One hole at infinite repulsion on a graph of six sites and six bonds

Five electrons, at most one to a site, move with the hopping T for each spin, whose one-particle matrix is also called T. For this Hamiltonian H, enclose the lowest eigenvalue E₀, and compare it with the fully polarized states, for
  (a) T = (3c₁†c₂ + 3c₂†c₃ + 3c₂†c₄ + c₄†c₅ + c₄†c₆ + 3c₅†c₆ + h.c.)
  (b) T = (c₁†c₂ + c₂†c₃ + 3c₂†c₄ + c₄†c₅ + c₄†c₆ + 3c₅†c₆ + h.c.)
  (c) T = (2c₁†c₂ + 3c₂†c₃ + c₂†c₄ + c₄†c₅ + 2c₄†c₆ + 3c₅†c₆ + h.c.)
  (d) T = (c₁†c₂ + c₂†c₃ + c₂†c₄ + c₄†c₅ + c₄†c₆ + c₅†c₆ + h.c.)

Bounds are rounded outwards (lower ones down, upper ones up). Percentages come from the rounded numbers as printed.

(a) Split a state by the hole's site. Each hop maps one part unitarily onto another, so by Cauchy–Schwarz the energy is at least that of one particle whose amplitudes are the parts' norms, with every hopping negative (Nagaoka). For a positive vector, the least ratio of image to vector bounds that matrix from below. The negative hoppings map (10, 18, 10, 12, 5, 5) to (−54, −96, −54, −64, −27, −27), so E₀ ≥ −27/5 = −5.4.

Among polarized electrons the hole moves with −T. Here −T already has only negative hoppings, so a polarized state is a ground state. The amplitudes (4, 7, 4, 5, 2, 2) go to (−21, −39, −21, −25, −11, −11), and ⟨H⟩ = −610/114 = −305/57 ≤ −5.3508.

Hence −5.4 ≤ E₀ ≤ −5.3508, a gap of 0.92% of the trial energy's depth below the spectrum's mean (at 0). Numerically (uncertified) E₀ ≈ −5.3567, so the lower bound has 88% of the slack.

(b) The negative hoppings map (3, 10, 3, 12, 10, 10) to (−10, −42, −10, −50, −42, −42), so E₀ ≥ −21/5 = −4.2.

Here −T already has only negative hoppings, so a polarized state is a ground state. The amplitudes (1, 4, 1, 5, 4, 4) go to (−4, −17, −4, −20, −17, −17), and ⟨H⟩ = −312/75 = −4.16.

Hence −4.2 ≤ E₀ ≤ −4.16, a gap of 0.96% of the trial energy's depth below the spectrum's mean (at 0). Numerically E₀ ≈ −4.1632, so the lower bound has 92% of the slack.

(c) The negative hoppings map (6, 13, 9, 15, 16, 18) to (−26, −54, −39, −65, −69, −78), so E₀ ≥ −13/3 ≥ −4.3334.

Here −T already has only negative hoppings, so a polarized state is a ground state. The amplitudes (2, 4, 3, 5, 5, 6) go to (−8, −18, −12, −21, −23, −25), and ⟨H⟩ = −494/115 ≤ −4.2956.

Hence −4.3334 ≤ E₀ ≤ −4.2956, a gap of 0.88% of the trial energy's depth below the spectrum's mean (at 0). Numerically E₀ ≈ −4.3028, so the lower bound has 81% of the slack.

(d) The negative hoppings map (7, 16, 7, 22, 17, 17) to (−16, −36, −16, −50, −39, −39), so E₀ ≥ −39/17 ≥ −2.2942.

Here −T already has only negative hoppings, so a polarized state is a ground state. The amplitudes (2, 4, 2, 6, 5, 5) go to (−4, −10, −4, −14, −11, −11), and ⟨H⟩ = −250/110 = −25/11 ≤ −2.2727.

Hence −2.2942 ≤ E₀ ≤ −2.2727, a gap of 0.95% of the trial energy's depth below the spectrum's mean (at 0). Numerically E₀ ≈ −2.2784, so the lower bound has 73% of the slack.